The magnetization curve of the spin-1 XXZ bond-alternating chain

Each cell n ∈ ℤ has spins aₙ and bₙ of length 1 (ħ = 1), and

H = H₀ − h Sᶻ_total, with H₀ = Σₙ [aˣₙbˣₙ + aʸₙbʸₙ + 0.5 aᶻₙbᶻₙ + 1.5 (bˣₙaˣₙ₊₁ + bʸₙaʸₙ₊₁) + 0.75 bᶻₙaᶻₙ₊₁].

Bound M, the ground state's Sᶻ per cell, for h ≥ 0.

Bounds on energies, M and h are rounded outwards (lower ones down, upper ones up). Widths come from the printed bounds.

Let e(h) be the ground-state energy per cell. At h = 2.4, the translates of

K = 0.25 (aˣ₁bˣ₁ + aʸ₁bʸ₁) + 0.75 (aˣ₂bˣ₂ + aʸ₂bʸ₂) + 0.25 aᶻ₁bᶻ₁ + 0.25 aᶻ₂bᶻ₂ + bˣ₁aˣ₂ + bʸ₁aʸ₂ + 0.5 (bˣ₂aˣ₃ + bʸ₂aʸ₃) + 0.5 bᶻ₁aᶻ₂ + 0.25 bᶻ₂aᶻ₃ − 0.25 aᶻ₁ − 1.65 aᶻ₂ − 0.5 aᶻ₃ − 1.25 bᶻ₁ − 1.15 bᶻ₂

add up to H. The lowest sectors of K begin at −4.206 for total Sᶻ = 1 (45 states), −4.359 for 2 (30), −4.3782 for 3 (15) and −4.182 for 4 (5). So e(2.4) ≥ −4.379.

Below, L ≤ e comes in the same way from clusters of up to seven spins, with optimized weights. These are separate certificates, which are not printed, and L(2.4) = −4.338 improves on the bound from K. A matrix-product state with ⟨H₀⟩ ≤ ε and magnetization m (both rounded safely) gives e ≤ U = ε − hm, rounded up. Reversing all spins shows that M ≥ 0 for h > 0. A ground state at h is a trial state at h′, so (h′ − h)M ≤ U(h) − L(h′), and the best h′ on each side gives the last column. A cluster certificate proves M = 2 for h > 3.751.

h | ε | m | U | L | proved M
0 | −3.0935 | 0 | −3.0935 | −3.146 | within ±0.20
0.3 | −3.0766 | 0.1103 | −3.1096 | −3.161 | 0 to 0.32
0.6 | −3.0237 | 0.2273 | −3.16 | −3.213 | 0.02 to 0.44
0.9 | −2.9304 | 0.3514 | −3.2466 | −3.298 | 0.14 to 0.57
1.2 | −2.7919 | 0.4832 | −3.3717 | −3.421 | 0.26 to 0.70
1.5 | −2.6037 | 0.6225 | −3.5374 | −3.586 | 0.39 to 0.85
1.8 | −2.3621 | 0.7688 | −3.7459 | −3.791 | 0.54 to 0.99
2.1 | −2.0639 | 0.9217 | −3.9994 | −4.043 | 0.69 to 1.13
2.4 | −1.7355 | 1.0676 | −4.2977 | −4.338 | 0.84 to 1.27
2.7 | −1.325 | 1.2286 | −4.6422 | −4.678 | 1.01 to 1.43
3 | −0.8633 | 1.3906 | −5.0351 | −5.069 | 1.19 to 1.55
3.3 | −0.3341 | 1.5585 | −5.4771 | −5.499 | 1.36 to 1.72
3.6 | 0.3689 | 1.7617 | −5.9732 | −5.993 | 1.58 to 1.93
3.9 | 1.25 | 2 | −6.55 | −6.55 | 2

The trial magnetization rises at every step of this grid until it saturates.

At h = 1.8, the rows 1.2 and 2.4 give (−3.421 + 3.7459)/0.6 ≤ M ≤ (−3.7459 + 4.338)/0.6. That interval depends on the cluster (a run of sites in the order a₁, b₁, a₂, …) as follows. The row a₁…a₃ beats the −4.379 of K on the same cluster, because K has simple weights in place of the optimal ones.

best of up to three clusters of each length, by the sum of both L | L(1.2) | L(2.4) | M(1.8) | width, as a part of saturation | time
a₁b₁a₂ | −3.726 | −4.48 | 0.03 to 1.23 | 60% | 0.05 s
a₁…b₂ | −3.553 | −4.436 | 0.32 to 1.16 | 42% | 0.1 s
a₁…a₃ | −3.47 | −4.37 | 0.45 to 1.05 | 30% | 0.4 s
b₁…a₄ | −3.433 | −4.357 | 0.52 to 1.02 | 25% | 0.8 s
first table (up to 7 spins) | −3.421 | −4.338 | 0.54 to 0.99 | 23% | 3 s

The rounded table can't prove an exactly flat plateau, but it limits how wide one can be. A state of magnetization M has ⟨H₀⟩ ≥ L + hM for every row of the first table. To be a ground state it must lie at or below every trial energy, which is possible only between the fields listed here for chosen values of M.

M | ⟨H₀⟩ ≥ | lowest h | highest h
0 | −3.146 | 0 | (−3.0237 + 3.146)/0.2273 ≤ 0.54
1 | −1.938 | (−1.938 + 2.3621)/(1 − 0.7688) ≥ 1.83 | (−1.325 + 1.938)/(1.2286 − 1) ≤ 2.69